Boundary terms in a cluster bound for the spinless t–V model on the chain at n = 3/8

Spinless fermions move on an infinite one-dimensional lattice. The bonds are j–(j+1). Each site has two bonds.

  H = Σ_bonds [−t T_ij + V n_i n_j],

with T_ij = c†_i c_j + h.c. and n_i = c†_i c_i. Here t = 1 and V = 4. There are n = 3/8 fermions per site, and e is the ground-state energy per site.

Take 7 consecutive sites, numbered 1 to 7. Which equalities between the means of equivalent operators raise its lower bound on e most, starting from equal weights?

Bounds are rounded outwards (lower ones down, upper ones up). Gaps and percentages come from the printed numbers.

Averaging a ground state over the lattice's symmetries keeps its energy and gives equivalent terms equal means. So if a cluster operator h has the same total coefficient, for each type of term, as one cell of H − μ Σ n_i, then e − 0.375μ = ⟨h⟩, which is at least the lowest level λ of h over all sectors of particle number. Each bound has its own best μ, and a cluster's means refer to a mixture of the lowest states of h with the right density. The cluster has the bonds 12 23 34 45 56 67. Equal weights give
  h = −(1/6)(T_12 + T_23 + T_34 + T_45 + T_56 + T_67) + (2/3)(n_1 n_2 + n_2 n_3 + n_3 n_4 + n_4 n_5 + n_5 n_6 + n_6 n_7) − μ[(1/7)(n_1 + n_2 + n_3 + n_4 + n_5 + n_6 + n_7)],
and e ≥ −0.5309 at μ ≈ −0.11. The largest sector has 35 states. Some of the means that should agree are (uncertified)
  T_12 0.773, T_23 0.424, T_34 0.510;
  n_1 0.433, n_2 0.408, n_3 0.259, n_4 0.427.

Upper bounds come from trial states. Uncorrelated sites, filled at random, have energy 0.5625. A Hartree–Fock state with about equal densities on all sites gives e ≤ −0.3715. Matrix-product states of bond dimension 16 and 40 give e ≤ −0.4694 and −0.4695. A gap is the distance from a lower bound to −0.4695, relative to the energy 0.5625 + 0.4695 = 1.0320 gained over the uncorrelated sites.

If operators F and G are equivalent in the lattice, a multiple of F − G may be added to h, and the best one forces ⟨F⟩ = ⟨G⟩. Below, operators are averaged over the permutations generated by (1 7)(2 6)(3 5). For the five types of operator whose means disagree most, among simple ones on up to three orbitals, imposing just the most violated relation gives
  T_12 − T_23, with mean 0.349: e ≥ −0.5088;
  n_4 T_12 − n_3 T_56, with mean 0.242: e ≥ −0.5177;
  n_1 − n_3, with mean 0.174: e ≥ −0.5187;
  n_2 T_67 − n_1 T_56, with mean 0.142: e ≥ −0.5226;
  T_13 − T_24, with mean 0.133: e ≥ −0.5250.
Each step below makes such trials and keeps the best, reoptimizing all coefficients.
step | F | G | ⟨F⟩, ⟨G⟩ before | both after | lower bound | its rise as a share of the starting gap
1 | T_12 | T_23 | 0.773, 0.424 | 0.600 | −0.5088 | 36%
2 | T_23 | T_34 | 0.600, 0.478 | 0.551 | −0.5000 | 14%
3 | T_13 | T_35 | 0.245, 0.189 | 0.219 | −0.4990 | 1.6%
4 | n_4 T_26 | n_3 T_15 | −0.080, −0.122 | −0.102 | −0.4979 | 1.8%
5 | n_2 | n_4 | 0.384, 0.366 | 0.377 | −0.4974 | 0.8%
6 | n_1 T_34 | n_3 T_56 | 0.297, 0.272 | 0.285 | −0.4968 | 1.0%
7 | n_2 T_34 | n_1 T_23 | 0.096, 0.074 | 0.086 | −0.4960 | 1.3%
8 | n_3 T_57 | n_2 T_46 | 0.123, 0.112 | 0.117 | −0.4958 | 0.3%
9 | n_3 T_45 | n_3 T_12 | 0.088, 0.082 | 0.086 | −0.4956 | 0.3%
10 | n_2 T_35 | n_3 T_46 | 0.075, 0.070 | 0.072 | −0.4954 | 0.3%
11 | T_24 | T_13 | 0.203, 0.195 | 0.198 | −0.4952 | 0.3%
12 | n_1 | n_4 | 0.378, 0.372 | 0.375 | −0.4951 | 0.2%
13 | T_25 | T_14 | −0.068, −0.074 | −0.070 | −0.4950 | 0.2%

Steps 3, 4, 6, 7, 8, 9, 10, 11 and 13 bring in operators that h did not contain. Rounded to three decimals, which removes step 8, the final certificate, at μ = 0.495, adds to h
  0.174(T_12 − T_23) + 0.036(T_23 − T_34) + 0.124(T_13 − T_35) + 0.054(n_4 T_26 − n_3 T_15) + 0.09(n_2 − n_4) + 0.032(n_1 T_34 − n_3 T_56) + 0.126(n_2 T_34 − n_1 T_23) + 0.169(n_3 T_45 − n_3 T_12) + 0.137(n_2 T_35 − n_3 T_46) + 0.059(T_24 − T_13) + 0.062(n_1 − n_4) + 0.026(T_25 − T_14).
With 0, 1, 2, … fermions the lowest levels are about 0.00, −0.51, −0.681, −0.680, −0.56, 0.27, 1.86, 3.50. The proved minimum gives e ≥ −0.6809 + 0.495 × 0.375 ≥ −0.4953. A separate certificate, not shown, has less rounded coefficients, and its own minimum over all particle numbers gives −0.4950.

Optimizing the weights of H's terms imposes 7 relations and gives −0.4958. Whole families add to that:
family | more relations | lower bound | share of that gap closed
+ n_k T_ij | 30 | −0.4950 | 3.0%
+ n_k n_i n_j | 10 | −0.4953 | 1.9%
+ n_i n_j | 4 | −0.4955 | 1.1%
+ T_ij | 4 | −0.4957 | 0.4%
+ the families on up to two orbitals together | 8 | −0.4952 | 2.3%
+ the families on up to three orbitals together | 48 | −0.4950 | 3.0%
The single families' largest mismatches at the optimized weights are n_1 T_56 0.188 against n_2 T_67 0.176; n_1 n_3 n_5 0.041 against n_2 n_4 n_6 0.034; n_1 n_5 0.097 against n_2 n_6 0.091; T_26 −0.175 against T_15 −0.181.
The last row took 0.1 s from a warm start, and the 13 chosen relations reach 100% of its gain over their starting point.

The gap 0.0255 of the best bound splits among the terms of H by the difference of their uncertified means:
term | coefficient per site | mean in the bound | in the best trial state | part of the gap
T_ij | −1 | 0.5496 | 0.5279 | 0.022
n_i n_j | 4 | 0.0137 | 0.0146 | 0.004

Result: −0.4950 ≤ e ≤ −0.4695, a gap of 2.5%. The lower bound comes from the separate certificate for step 13. The best mean-field energy found, −0.3715, is too high by 0.0980 to 0.1235.